17 particles with the Riesz repulsion 1/r⁶ in a periodic 3D cell

17 identical classical particles lie in a periodic cell of volume 17, which is a 1 : 1 : 2 box. They and their images interact by v(r) = 1/r⁶. Enclose e₀, the least value of the energy per particle e.

Bounds are rounded outwards (lower ones down, upper ones up). Gaps come from the printed bounds.

The edges are 2.041, 2.041, 4.082, and the wave exp(2πik·x) with indices (n₁ n₂ n₃) has k² = q/16.66, where q = 4n₁² + 4n₂² + n₃². Take Ewald's split v = s + w with s = ∫ exp(−τr²) τ² dτ/Γ(3) over τ > π, and let a hat denote the Fourier transform. Then e = b + ½ Σ s(r) + ½ Σ m ŵ(k). The first sum is over a particle's partners and images, averaged over particles, and the second over k ≠ 0, with m = |Σ exp(2πik·x)|²/289. The constant is b = [ŵ(0) − w(0)]/2 = 2.5839. Both sums are nonnegative, so e₀ ≥ 2.58.

A Bravais lattice fits if its reciprocal basis has integer indices with determinant ±17. The best found are:
basis | q | first three r (partners) | ½ Σ s | ½ Σ m ŵ | e, at most
(1 −1 −3) (1 0 4) (1 2 1) | 17, 20, 21 | 0.997 (2), 1.053 (2), 1.133 (2) | 0.895 | 0.321 | 3.800
(0 2 −1) (2 −1 0) (1 0 4) | 17, 20, 20 | 0.997 (2), 1.08 (2), 1.1 (2) | 0.893 | 0.324 | 3.801
(1 −1 −3) (0 2 −1) (2 1 1) | 17, 17, 21 | 0.975 (2), 1.053 (2), 1.133 (2) | 0.990 | 0.345 | 3.919
(1 0 3) (1 2 0) (2 −1 −1) | 13, 20, 21 | 0.938 (2), 0.945 (2), 1.23 (2) | 1.4787 | 0.4525 | 4.516
The best of 304 numerical descents is lower by 0.069. A particle's nearest partners average 7.06 at 1.01–1.14, 1.18 at 1.17–1.19, 1.76 at 1.21–1.22, 2.12 at 1.25–1.28, 0.35 at 1.29 and 0.24 at 1.31, and its verified energy gives e₀ ≤ 3.731.

Following Delsarte and Yudin, move a function g(x) = Σ g_k cos(2πk·x)/17 from the first sum to the second. Both stay nonnegative if g lies below s summed over images and g_k ≥ −ŵ(k), and the bound rises by [g₀ − g(0)]/2. Linear programs find g, and Taylor bounds on boxes prove the inequality. Gaps are relative to the 1.15 between b and the upper bound. Unused waves have g_k = 0, so their ½ Σ m ŵ is dropped, which is listed for the best trial on the same scale. The relaxed (dual) optimum can give an unused wave an impossible m ≤ −0.002, and the first with k² < 5.5 is named.
q up to | waves | lower bound | gap | dropped | violated | seconds
5 | 16 | 2.798 | 81% | 27% | m(1 0 2) = −0.43 | 0.2
12 | 46 | 3.181 | 48% | 27% | m(1 0 3) = −0.22 | 0.4
20 | 100 | 3.345 | 34% | 8.8% | m(2 0 4) = −0.24 | 0.7
40 | 264 | 3.572 | 14% | under 0.1% | m(2 0 5) = −0.23 | 0.8
61 | 506 | 3.608 | 11% | under 0.1% | m(4 1 3) = −0.019 | 2.4
81 | 790 | 3.608 | 11% | under 0.1% | m(4 2 2) = −0.020 | 2.1
So 3.608 ≤ e₀ ≤ 3.731.

Some waves of the best certificate, with m averaged over those related by symmetry (uncertified; 0 means zero within the solvers' tolerance):
indices | number | q | k | ŵ | ŵ + g_k | m, relaxed | m, trial
(0 0 1) | 2 | 1 | 0.245 | 6.95 | 10.2 | 0 | 0.00043
(0 0 2) | 2 | 4 | 0.490 | 2.79 | 4.34 | 0 | 4×10⁻⁵
(1 0 0) | 4 | 4 | 0.490 | 2.79 | 4.32 | 0 | 1×10⁻⁶
(1 0 2) | 8 | 8 | 0.693 | 0.981 | 1.36 | 0 | 2×10⁻⁵
(0 0 3) | 2 | 9 | 0.735 | 0.766 | 1.04 | 0 | 0.0011
(1 1 1) | 8 | 9 | 0.735 | 0.766 | 0.987 | 0 | 0.00039
(1 1 2) | 8 | 12 | 0.849 | 0.372 | 0.311 | 0 | 0.0029
(1 0 3) | 8 | 13 | 0.883 | 0.295 | 0.214 | 0 | 0.00040
(0 0 4) | 2 | 16 | 0.980 | 0.148 | 0.057 | 0 | 0.0002
(2 0 0) | 4 | 16 | 0.980 | 0.148 | 0 | 0.028 | 0.049
(1 1 3) | 8 | 17 | 1.010 | 0.118 | 0 | 0.017 | 0.070
(2 0 1) | 8 | 17 | 1.010 | 0.118 | 0.015 | 0 | 0.032
(1 0 4) | 8 | 20 | 1.096 | 0.0601 | 0 | 0.30 | 0.25
(2 0 2) | 8 | 20 | 1.096 | 0.0601 | 0 | 0.24 | 0.15
(2 1 0) | 8 | 20 | 1.096 | 0.0601 | 0 | 0.23 | 0.19
(2 1 1) | 16 | 21 | 1.123 | 0.0482 | 0 | 0.052 | 0.12
(1 1 4) | 8 | 24 | 1.200 | 0.0250 | 0 | 0.22 | 0.21
(2 1 2) | 16 | 24 | 1.200 | 0.0250 | 0 | 0.20 | 0.13
(0 0 5) | 2 | 25 | 1.225 | 0.0201 | 0.0037 | 0 | 0.0001
(2 0 3) | 8 | 25 | 1.225 | 0.0201 | 0 | 0.11 | 0.039
Over all waves, and from unrounded values, the trial's ½ Σ (ŵ + g_k) m is 24% of the gap, with 4% from (0 0 1), and its pairs' s − g is the rest.

The infinite fcc crystal has e = 3.613. That lies within the enclosure, so no frustration is proved.